A random-field ferromagnet on the triangular tube, repeating every 21 sites

The infinite triangular tube has sites (0,0,0), (0,1,0), (0,0,1), repeated with period (1,0,0), with metric R² = x² + y² + yz + z². Spins σ = ±1 have H = −Σ J σσ′ − Σ η σ, with bonds on the pairs at R² = 1. The couplings have period (7,0,0). A cell's sites are a (0,0,0), b (1,0,0), c (2,0,0), d (3,0,0), e (4,0,0), f (5,0,0), g (6,0,0), h (0,1,0), i (1,1,0), j (2,1,0), k (3,1,0), l (4,1,0), m (5,1,0), n (6,1,0), o (0,0,1), p (1,0,1), q (2,0,1), r (3,0,1), s (4,0,1), t (5,0,1), u (6,0,1). Two letters name a bond, which may cross into the next cell. Unless listed, J = 1 and η = 0.

Sample 1: η = −1 on a; η = −2 on e; η = 3 on r; η = −4 on d; η = 4 on f, p.
Sample 2: η = −1 on o, q, r; η = 1 on h, t, u; η = −2 on b, n; η = −3 on m; η = 3 on k; η = −4 on f; η = 4 on l.
Sample 3: η = 1 on f, p; η = −2 on c; η = 2 on k; η = −3 on d, l, o; η = −4 on e; η = 4 on j, t.
Sample 4: η = −1 on d, p; η = 1 on n; η = −2 on b, q; η = 2 on h; η = −3 on c; η = 3 on s; η = −4 on a, g.

Bound each sample's ground-state energy per cell, E₀, over all configurations of the infinite lattice.

Per cell, E = −S + 2W, where S is the sum of the strengths |J| and |η|, and W is that sum over the broken (positive) terms. A path of bonds between opposite fields, written [a…b], must break a bond or an end's field. If such paths are weighted so that those through each term add to at most its strength, their total weight is at most W. Those tried here repeat no letter and have at most 6 terms.

Sample 1 has S = 60. Its shortest candidates have 3 terms ([dr], [ef]), and the best weights give W ≥ 2. Breaking dr, ef in every cell would pay for these, but gives [aop] no break. Allowing up to 4, 5 terms (9, 22 candidates) gives 5, 7.
The certificate puts weight 1 on [dr], [aop], [dkr], [def], [esr], [dcbp], [elmf]. So E₀ ≥ −60 + 2·7 = −46.
Setting σ = +1 on the whole cell breaks a, d, e (a single letter is a field), so W = 7 and E₀ = −46. The shortest paths proved 29% of W.

Sample 2 has S = 66. Its shortest candidates have 3 terms ([ft], [hn], [ho], [kr], [lm], [mt], [nu], [ou]), and the best weights give W ≥ 5. Breaking kr, lm, h, t, u in every cell would pay for these, but gives [fel] no break. Allowing up to 4, 5 terms (32, 91 candidates) gives 7, 9.
The certificate puts weight 1 on [ho], [kr], [lm], [mt], [nu], [fel], [kjq], [bcdk], [ftsl]. So E₀ ≥ −66 + 2·9 = −48.
Setting σ = +1 only on k, l breaks dk, el, jk, kr, lm, ls, h, t, u, so W = 9 and E₀ = −48. The shortest paths proved 56% of W.

Sample 3 has S = 69. Its shortest candidates have 3 terms ([cj], [dk], [ef], [kl], [op]), and the best weights give W ≥ 5. Breaking cj, dk, ef, kl, op in every cell would pay for these, but gives [cqj] no break. Allowing up to 4, 5 terms (24, 71 candidates) gives 10, 12.
The certificate puts weight 1 on [cj], [kl], [op], [drk], [dkj], [est], [eft], [lmt], [out], [cbij], [dcqj], [fgao]. So E₀ ≥ −69 + 2·12 = −45.
Setting σ = +1 only on j, k breaks cj, dk, ij, jq, kl, kr, f, p, t, so W = 12 and E₀ = −45. The shortest paths proved 42% of W. A ground state can break terms with spare strength only at zero density, and here these are ab, ah, bp, de, el, fm, gn, gu, hi, hn, ho, ip, ls, mn, nu, pq, qr, rs, e, l.

Sample 4 has S = 65. Its shortest candidates have 3 terms ([ah], [gn]), and the best weights give W ≥ 2. Breaking ah, gn in every cell would pay for these, but gives [aoh] no break. Allowing up to 4, 5 terms (15, 53 candidates) gives 5, 6.
The certificate puts weight 1 on [ah], [gn], [aoh], [des], [qrs], [gfts]. So E₀ ≥ −65 + 2·6 = −53.
Setting σ = −1 on the whole cell breaks h, n, s, so W = 6 and E₀ = −53. The shortest paths proved 33% of W.

All this took 2 s.